Weighted clusters for the spin-3/2 Heisenberg model on the square-octagon lattice, J = (0.4, 1)

Spins 3/2 sit on the infinite square-octagon lattice (4.8²). Its 2D cell has four sites (A1 to A4), and A4(0,−1) is A4 shifted by (0,−1) cells. Each cell's six bonds form two symmetry classes:
class 1, J₁ = 0.4: A1–A2, A1–A3, A2–A4, A3–A4 (making squares)
class 2, J₂ = 1: A1–A4(0,−1), A2–A3(1,0) (making dimers)
H = Σ J Sᵢ·Sⱼ counts each bond once, with ħ = 1. Bound the ground-state energy per site, e.

Bounds are rounded outwards (lower ones down, upper ones up), and a tiny safety margin can shift even round values. Gaps and percentages come from the printed numbers.

Let c₁, c₂ be the means of ⟨S·S⟩ over each class. Then e = 0.4 c₁ + 0.5 c₂. Adding angular momenta shows c₂ ≥ −15/4 on a bond and c₁ + c₂ ≥ −6 on a two-arm star (A1, A2, A4(0,−1)). Multiplying by 0.1 and 0.4 and summing gives e ≥ −2.7750.

Any state bounds e from above. These repeat a unit along the given cell vectors, perhaps with commuting or disjoint gates on top, so that interval arithmetic can evaluate them on the infinite lattice.
optimized unit | repeated by | e ≤
eight unentangled spins | (1,1) (1,−1) | −2.025 + 10⁻⁶
eight spins with 12 commuting gates exp(−iθSᶻSᶻ), one a bond, in local axes | (1,1) (1,−1) | −2.3266
one 8-site cluster | (1,1) (1,−1) | −2.3417
two 8-site clusters joined by eight 2-site gates | (2,0) (0,2) | −2.3882

For Anderson's cluster bound, spread one cell's total couplings, 1.6 for c₁ and 2 for c₂, over the matching terms in a cluster, to make an operator W. Averaged over its symmetry copies, ⟨W⟩ = 4e in the ground state, so e ≥ λ/4 for its lowest eigenvalue λ. The weights can be tuned, and other terms added with weights that cancel over equivalent places, since neither changes that average. These are five of 18 clusters tried with tuned weights, each the best trade-off of bound and simplicity in its size range, except IV, picked as a weaker contrast:
I, A1 with its three neighbours: A1, A4(0,−1), A2, A3
II, A1 with its three neighbours and one further site: A1, A4(0,−1), A2, A3, A4
III, a class-1 bond with its four neighbours: A1, A2, A3, A4, A3(1,0), A4(0,−1)
IV, A1 with its three neighbours and two further sites: A1, A4(0,−1), A2, A3, A4, A1(0,1)
V, a class-1 square with its four neighbours: A1, A2, A4, A3, A1(0,1), A2(−1,0), A3(1,0), A4(0,−1)

The table has certified lower bounds on e, with the number of free weights in brackets. The gap is from a row's best bound to the best trial state's energy, relative to that energy's magnitude, 2.3882.
cluster | sites | bonds by class | equal weights | tuned weights | added pair terms | added four-site terms | gap | seconds
I | 4 | 2+1 | −2.5550 | none free | none free | none free | 7.0% | <0.1
II | 5 | 4+1 | −2.7026 | −2.5550 (1) | −2.5267 (4) | none free | 5.8% | 0.2
III | 6 | 4+2 | −2.6430 | −2.5264 (2) | −2.5262 (6) | −2.5257 (12) | 5.8% | 0.7
IV | 6 | 4+2 | −2.5451 | none free | −2.5017 (2) | none free | 4.8% | 0.3
V | 8 | 4+4 | −2.5015 | none free | none free | not run | 4.7% | 3

Number the sites of V from 1 to 8. Equal weights put 0.4 for c₁ on 1–2, 1–4, 2–3, 3–4; 0.5 for c₂ on 1–8, 2–7, 3–5, 4–6. For total Sᶻ = 0, 1, 2, 3, 4, W's lowest levels are −10.0056, −9.8718, −9.5956, −9.1541, −8.5135, and no other sector goes below the least of them. Interval Cholesky factorization proves W ≥ −10.0057, so e ≥ −2.5015.

So −2.5015 ≤ e ≤ −2.3882, which is 0.3632 to 0.4765 below the unentangled state's −2.025. Quantum Monte Carlo on 1024 sites at temperature 1/20 gives an uncertified −2.4020 ± 0.0004, 88% of the way from the lower bound to the upper.
uncertified mean | optimum of cluster V | best trial state | difference × coefficient in e
c₁ | −2.3458 | −2.1913 | 0.0618
c₂ | −3.1261 | −3.0236 | 0.0513
The last column adds up to 0.1131, which differs from cluster V's gap of 0.1133 owing to rounding.

Retuning cluster III, without added terms, at other values of J₁ gives these bounds, beside its uncertified means:
J₁ | e ≥ | c₁ | c₂
−0.2 | −2.0480 | 1.55 | −3.48
0 | −1.8751 | 0.00 | −3.75
0.2 | −2.0796 | −1.90 | −3.40
0.6 | −3.0390 | −2.65 | −2.89
0.8 | −3.5781 | −2.72 | −2.81
1.2 | −4.6776 | −2.77 | −2.70
Used as a trial state at another J₁, the original ground state has energy e + (c₁)(J₁ − 0.4), which can't be below that row's bound. Since e ≤ −2.3882, J₁ = 1.2 gives c₁ ≥ (−4.6776 + 2.3882)/0.8 ≥ −2.862 and J₁ = 0.2 gives c₁ ≤ (−2.0796 + 2.3882)/(−0.2) ≤ −1.543.